Three-photon Rabi model with a Stark term and a Kerr term: bounds on ⟨a†²a²⟩

A doublet (σz = ±1, σ₊ = σ₋† = |↑⟩⟨↓|) couples to an untruncated oscillator a. In units of a's quantum,
H = a†a + 0.1σz − 0.25σz a†a + 0.25a†²a² + 0.1(a³ + a†³)(σ₊ + σ₋).
Enclose ⟨a†²a²⟩ in the lowest of the states that H connects to |0,↓⟩ (no quanta).

Bounds are rounded outwards (lower ones down, upper ones up), and pivots are rounded down. Widths come from the printed numbers.

a³σ₊ annihilates |0,↓⟩, and a†³σ₊ and a†³σ₋ alternately generate |0,↓⟩, |3,↑⟩, |6,↓⟩, |9,↑⟩, |12,↓⟩, …. In this chain d(n) = ⟨n|H|n⟩ and β(n) = ⟨n−1|H|n⟩², counting sites from 0.
|6j,↓⟩: d(2j) = 6j − 0.1 + 0.25(6j) + 0.25(6j)(6j−1) = 9j² + 6j − 0.1, β(2j) = 0.01(6j)(6j−1)(6j−2).
|6j+3,↑⟩: d(2j+1) = (6j+3) + 0.1 − 0.25(6j+3) + 0.25(6j+3)(6j+2) = 9j² + 12j + 3.85, β(2j+1) = 0.01(6j+3)(6j+2)(6j+1).
Thus d = −0.1, 3.85, 14.9, 24.85, 47.9, 63.85, 98.9, 120.85, … and β = 0, 0.06, 1.2, 5.04, 13.2, 27.3, 48.96, 79.8, ….

The lowest state is a trial state for H + εa†²a², whose lowest level therefore obeys E(ε) ≤ E(0) + ε⟨a†²a²⟩. So E(0) is needed from above, and E(±ε) from below. The state ψ = (200, −13, 1) has Σψ² = 40170 and Σdψ² = −4000 + 650.65 + 14.9 = −3334.45, and the links subtract 2(2600√0.06 + 13√1.2) ≥ 1302.2, so ⟨H⟩ ≤ (−3334.45 − 1302.2)/40170 ≤ −0.1154. Its own value of a†²a², (1014 + 30)/40170 ≈ 0.0260, is no bound.

For ε = 0.05, d(2j) = 10.8j² + 5.7j − 0.1 and d(2j+1) = 10.8j² + 13.5j + 4.15. For any weight q > 0, a link can lower the energy by at most qψ(n)² + (β/q)ψ(n−1)², by a completed square. So H ≥ diag R, with R(n) = d(n) − q(n) − β(n+1)/q(n+1) and q(0) = 0. The weights q(2j) = 0.125(6j)(6j−1) and q(2j+1) = 0.125(6j+3)(6j+2) give
R(2j) = 10.8j² + 5.7j − 0.1 − 0.125(6j)(6j−1) − 0.08(6j+1) = 6.3j² + 5.97j − 0.18,
R(2j+1) = 10.8j² + 13.5j + 4.15 − 0.125(6j+3)(6j+2) − 0.08(6j+4) = 6.3j² + 9.27j + 3.08.
Beyond site 3, R(n) ≥ R(4) = 36.96 ≥ x = −0.1145, so there the pivots of H − x, eliminated inwards by p(n) = d(n) − x − β(n+1)/p(n+1), are at least q(n). From q(4) = 16.5, rounding down:
p(3): 28.5645 − 13.2/16.5 → 27.7645
p(2): 16.5145 − 5.04/27.7645 → 16.3329
p(1): 4.2645 − 1.2/16.3329 → 4.191
p(0): 0.0145 − 0.06/4.191 → 0.0001
All are positive, so E(0.05) ≥ −0.1145.

For ε = −0.05, d(2j) = 7.2j² + 6.3j − 0.1 and d(2j+1) = 7.2j² + 10.5j + 3.55. The same q gives R(2j) = 2.7j² + 6.57j − 0.18 and R(2j+1) = 2.7j² + 6.27j + 2.48. Beyond site 3, R(n) ≥ R(4) = 23.76 ≥ x = −0.1169, and from q(4) = 16.5:
p(3): 21.3669 − 13.2/16.5 → 20.5669
p(2): 13.5169 − 5.04/20.5669 → 13.2718
p(1): 3.6669 − 1.2/13.2718 → 3.5764
p(0): 0.0169 − 0.06/3.5764 → 0.0001
So E(−0.05) ≥ −0.1169.

Hence ⟨a†²a²⟩ ≥ (−0.1145 + 0.1154)/0.05 = 0.018 and ⟨a†²a²⟩ ≤ (−0.1154 + 0.1169)/0.05 = 0.03. With more digits in the energies, and ⟨a†²a²⟩ ≈ 0.0244 as the scale:
last site kept | ε | lower | upper | width/⟨a†²a²⟩
1 | ±0.1 | 0.009 | 0.046 | 1.5
1 | ±0.01 | −0.11 | 0.16 | 11
1 | ±0.001 | −1.30 | 1.35 | 109
3 | ±0.1 | 0.0210 | 0.0293 | 0.34
3 | ±0.01 | 0.02402 | 0.02485 | 0.034
3 | ±0.001 | 0.02424 | 0.02462 | 0.016
5 | ±0.1 | 0.0210 | 0.0293 | 0.34
5 | ±0.01 | 0.02403 | 0.02484 | 0.033
5 | ±0.001 | 0.024386 | 0.024467 | 0.0033

The curvature −E″(0) ≈ 0.080 adds about 0.080|ε| to the width at small ε, while errors in the energies are divided by |ε|. From the row with last site 5 and ε = ±0.001, 0.024386 ≤ ⟨a†²a²⟩ ≤ 0.024467.